Quantum bond vibrations in sesquifulvalene, C₁₂H₁₀

In a Su–Schrieffer–Heeger model without Coulomb terms, 12 π electrons in all, each of spin ½, move on 12 carbon atoms, bonded along 1–2–3–4–5–6–7–8–9–10–11–12–6, 1–5. The one-electron matrix h has −t on each of the 13 bonds, and each t is the coordinate of its own untruncated oscillator, with the potential (t − 1)²/κ and the quantum ω. In units of an unstrained bond's hopping, κ = 1 and ω = 0.05. Enclose the ground energy E, counted from the free oscillators' zero-point energy.

Bounds are rounded outwards (lower ones down, upper ones up), and both terms of a bond's energy are rounded so as to lower it. The tables' gaps come from the printed numbers.

At t = 1, det(x + h) = (x² + x − 1)(x³ + x² − 2x − 1)(x⁷ − 2x⁶ − 7x⁵ + 14x⁴ + 11x³ − 23x² − x + 5). The occupied Hückel levels are −2.284, −1.893, −1.354, −1.247, −0.618, −0.570, which before rounding give −15.931. A Lewis structure that doubles 1–2, 3–4, 5–6, 7–8, 9–10, 11–12, at t = 2, gives E ≤ −6·3 = −18.

At any geometry the electrons' energy is at least −tr|X|, with X = h − μ, and tr|X| ≤ tr(A + XA⁻¹X)/2 for every matrix A > 0. That is quadratic in the t's, so H lies above a set of softened harmonic oscillators. For μ = 0 and a diagonal A, each atom adds −A/2. A bond gains −ct², with c the mean of 1/A on its two atoms, and its ground energy is −c/(1 − κc) + (ω/2)(√(1 − κc) − 1).
A = 2.5, as in McClelland's bound, gives E ≥ −12·1.25 − 13(0.6667 + 0.0057) = −23.7412. Better, take A = 2.4 on the ten atoms with two bonds and 2.8 on the two atoms with three bonds:
eight bonds of type 2–2: c = 5/12, 1 − κc = 7/12, energy −0.7143 − 0.006
four bonds of type 2–3: c = 65/168, 1 − κc = 103/168, energy −0.6311 − 0.0055
one bond of type 3–3: c = 5/14, 1 − κc = 9/14, energy −0.5556 − 0.005
So E ≥ −(10·2.4 + 2·2.8)/2 − 8·0.7203 − 4·0.6366 − 1·0.5606 = −23.6694.

From above, relaxing the bonds to t = 1 + κp, with p the bond order, moves the levels to −3.61, −3.11, −2.15, −2.07, −1.10, −0.88, at an elastic cost of 4.968. From the unrounded levels, that determinant gives E ≤ −20.884, and mixing in states with one phonon and one electron–hole pair gives E ≤ −20.912 (20 ms). The unrounded levels' HOMO–LUMO gap goes from 1.015 to 1.592. The tables give upper minus lower bound relative to the upper bound's gain over Hückel, here 4.981. The choice A = |X|, with μ at the Fermi level, makes the inequality exact at one geometry. At the relaxed one its diagonal is 2.08, 2.12, 2.12, 2.08, 2.37, 2.38, 2.09, 2.14, 2.12, 2.12, 2.14, 2.09. The first two rows are worked above, and each later bound is a separate certificate with a full matrix A.
A | E ≥ | gap
a number | −23.7412 | 57%
by number of bonds | −23.6694 | 55%
|X| with every t ≈ 1.61 | −21.150 | 4.8%
|X| at the relaxed geometry | −21.018 | 2.1%
optimized (50 ms) | −21.016 | 2.1%

At the relaxed geometry the comparison potential touches the true one and is convex, so for classical nuclei that geometry is the global minimum (to 10⁻⁶ in energy). The optimized A leaves frequencies of 0.41, 0.42, 0.45, 0.46, 0.53, 0.59, 0.60, 0.67, 0.68, 0.73, 0.73, 0.77, 0.79 times ω. Against the determinant it loses 0.132, 1.5% of that in the potential's minimum and 98.5% in zero-point energy, while the phonon admixture gains 0.028. Uncertified:
bonds | Hückel p | relaxed t | mean t in the lower bound
1–2, 3–4 | 0.69 | 1.72 | 1.71
1–5, 4–5, 6–7, 6–12 | 0.57 | 1.55 | 1.55
2–3, 8–9, 10–11 | 0.61 | 1.57 | 1.57
5–6 | 0.45 | 1.46 | 1.45
7–8, 11–12 | 0.68 | 1.72 | 1.71
9–10 | 0.67 | 1.71 | 1.70

one change | range of relaxed t | E ≥, relaxed A | E ≥, optimized A | E ≤ | gap
ω = 0.03 | as above | −20.965 | −20.964 | −20.901 | 1.3%
ω = 0.3 | as above | −21.683 | −21.623 | −21.032 | 12%
ω = 0.5 | as above | −22.214 | −22.072 | −21.113 | 19%
ω = 1 | as above | −23.543 | −23.103 | −21.276 | 34%
κ = 0.1 | 1.04 to 1.07 | −16.442 | −16.442 | −16.429 | 2.6%
κ = 0.2 | 1.09 to 1.14 | −16.951 | −16.951 | −16.927 | 2.4%
κ = 0.3 | 1.13 to 1.21 | −17.460 | −17.460 | −17.425 | 2.3%
κ = 1.2 | 1.56 to 1.87 | −22.038 | −22.034 | −21.910 | 2.1%
κ = 1.5 | 1.77 to 2.13 | unstable | −23.572 | −23.411 | 2.2%